Energy bounds for the spin-½ Heisenberg chain with random bonds

An infinite chain has spins Sₙ of length ½ (ħ = 1). A bond of type A adds Sₙ·Sₙ₊₁ to H, and one of type B adds 0.5 Sₙ·Sₙ₊₁. Each bond is independently A with probability 2/3. Bound the ground-state energy per site, e.

Bounds are rounded outwards (lower ones down, upper ones up). Gaps and percentages come from the printed numbers.

Share each term equally among the windows of three spins that hold it. H is the sum of the windows' operators, so e is at least the mean of their lowest levels.

bonds | frequency | operator | lowest level
AA | 4/9 | 0.5 S₁·S₂ + 0.5 S₂·S₃ | −0.5
AB | 2/9 | 0.5 S₁·S₂ + 0.25 S₂·S₃ | −(3 + 2√3)/16 ≈ −0.4040
BA | 2/9 | 0.25 S₁·S₂ + 0.5 S₂·S₃ | −(3 + 2√3)/16 ≈ −0.4040
BB | 1/9 | 0.25 S₁·S₂ + 0.25 S₂·S₃ | −0.25

So e ≥ −0.4296.

From above, cut the chain into blocks in symmetrized ground states, so that cut bonds average to zero. For example, open blocks have ground energies −0.750 for A, −0.375 for B, −1.616 for AAA, −1.286 for AAB, −1.526 for ABA, −1.161 for ABB, −1.000 for BAB and −0.808 for BBB. Cuts chosen from left to right, each after seeing the bonds of the longest allowed block and the next bond, give e ≤ −0.318 for blocks of up to 2 spins, −0.352 for 4, −0.365 for 6, −0.371 for 8 and −0.374 for 10.

In the optimized lower bounds below, each window may pass to the next any operator on their common spins, which can beat the shares printed above. A gap is the distance to −0.374, as a fraction of |e| ≈ 0.374.

spins | words | equal shares | gap | optimized | gap | time
3 | 4 | −0.4296 | 15% | −0.4296 | 15% | 0.06 s
4 | 8 | −0.455 | 22% | −0.426 | 14% | 0.2 s
5 | 16 | −0.414 | 11% | −0.400 | 7.0% | 1 s
6 | 32 | −0.423 | 13% | −0.399 | 6.7% | 4 s
7 | 64 | −0.406 | 8.6% | −0.391 | 4.5% | 24 s

Hence −0.391 ≤ e ≤ −0.374. The lower bound comes from the optimized windows of seven spins in this table, by a separate certificate that is not printed. As an uncertified estimate, a matrix-product state on a typical sample of 1500 bonds has −0.382 per site, which suggests that roughly 47% of this gap is the upper bound's.